Sum-rule bounds on the Van Vleck susceptibility of GeH₃⁻

GeH₃⁻ has three equal bonds from Ge, spaced evenly about the z axis at the polar angle ∠HGez, one of them in the yz plane. It has Ge–H = 1.63 Å and ∠HGez = 56°. Ĥ is the Coulomb Hamiltonian of 8 electrons (28 more are frozen) in 8 orbitals: 7a₁² 5e⁴ 8a₁² of Hartree–Fock (RHF) in aug-cc-pVDZ, and the 4 virtual combinations spanning their coupled response to a magnetic field along z. Its rounded integrals define a finite-basis problem, not the continuum one. Energies are in Eh, with totals counted from E(RHF) = −2077.050 Eh. The Fock levels are 7a₁ −0.461 (61% on Ge), 5e −0.205 (65% on H), 8a₁ −0.082 (83% on Ge), v₁ 0.448, v₂ 0.647 and v₃ 2.033. Percentages are uncertified weights of orbitals on sets of like atoms and, below, of vectors in excitations i → a of the RHF determinant (only the largest are listed).

ψ is the lowest of 900 ¹A′ states (in Cs). An excited state n, at ω above it, has strength s = |⟨n|L_z|ψ⟩|², with the electrons' angular momentum taken about the centre of nuclear charge. Bound ξ_zz = ½Σs/ω in atomic units, from the sums m_k = Σsωᵏ, which are expectation values in ψ, and a sharp floor under ω. Bounds are rounded outwards. Widths are taken from the printed bounds; other table entries, intermediate steps and diagnostics use unrounded values.

L_z takes ψ into 864 excited ¹A″ states, as 76% 5e → v₁, 8.8% 7a₁ → v₃ and 5.3% 7a₁ → v₂. The lowest (96% 8a₁ → v₁) has ω ≥ Δ = 0.305. Both ψ and Δ come from an untimed diagonalization, and are then verified. The sums are m₀ = 5.57859, m₁ = 3.41943, m₂ = 3.83255 and m₃ = 6.64585. Putting every ω at Δ gives Unsöld's ξ_zz ≤ ½m₀/Δ = 2.7893/0.305 ≈ 9.15. The mean is a₁ = m₁/m₀ = 0.61296, so by convexity ξ_zz ≥ 2.7893/0.61296 ≈ 4.55. With the variance b₁² = m₂/m₀ − a₁² ≈ 0.31130, the worst case is a 2×2 matrix with elements a₁, b₁ and a* that has one level at Δ. That needs a* = 0.305 + 0.31130/(0.61296 − 0.305) ≈ 1.316, so ξ_zz ≤ 2.7893/(0.61296 − 0.31130/1.316) ≈ 7.42. From m₃ the true element is a₂ ≈ 1.861, and 2.7893/(0.61296 − 0.31130/1.861) ≈ 6.25 is a lower bound again. In general the sums through m_2k fix k Lanczos steps, and ξ_zz = ½m₀/(a₁ − b₁²/(a₂ − b₂²/…)). As the derivatives of 1/ω alternate in sign, this is too low when cut off after a_k (Gauss), and too high when closed by the a* that puts a pole at Δ (Radau):
k | a_k | b_k | a* | ξ_zz ≥ | ≤ | width/middle
1 | 0.6130 | 0.5579 | 1.316 | 4.55 | 7.42 | 48%
2 | 1.861 | 0.2738 | 0.4425 | 6.25 | 6.51 | 4.1%
3 | 1.484 | 0.6815 | 0.7509 | 6.324 | 6.375 | 0.80%
4 | 1.840 | 0.9250 | 1.091 | 6.338 | 6.354 | 0.25%
5 | 3.666 | 1.100 | 0.7746 | 6.3412 | 6.3439 | 0.043%
6 | 2.321 | 1.291 | 1.382 | 6.34174 | 6.34262 | 0.014%

The 6 steps take 6 ms. At k = 2, Gauss puts the rounded strengths 4.869 at 0.400 and 0.710 at 2.074, and Radau 2.220 at 0.305, 2.697 at 0.498 and 0.662 at 2.114. The uncertified spectrum's main lines are 4.54 at 0.384 (98% 5e → v₁), 0.165 at 0.523 (92% 8a₁ → v₂) and 0.148 at 0.863 (80% 7a₁ → v₂). Radau's pole at Δ gives 56% of its bound, but that level is dark. The upper side has 66% of the unrounded slack.

For comparison, coupled Hartree–Fock with all electrons and all of aug-cc-pVDZ gives ξ_zz = 6.59 (uncertified). Adding the diamagnetic term −¼⟨Σ(x² + y²)⟩ = −15.45940 of all electrons to the last row puts the magnetizability along z, in this space and about this origin, in [−9.118, −9.116].

Changing ∠HGez from 56°, with new orbitals:
∠HGez | Δ | m₀ | a₁ | b₁ | ξ_zz at k = 1 | at k = 6
65° | 0.271 | 6.660 | 0.6086 | 0.543 | [5.47, 9.50] | [7.43394, 7.43443]
75° | 0.236 | 7.318 | 0.5991 | 0.527 | [6.10, 11.38] | [8.09360, 8.09385]
85° | 0.214 | 7.342 | 0.5887 | 0.510 | [6.23, 12.15] | [8.05661, 8.05697]

So ξ_zz is higher at 75° than at any other value shown.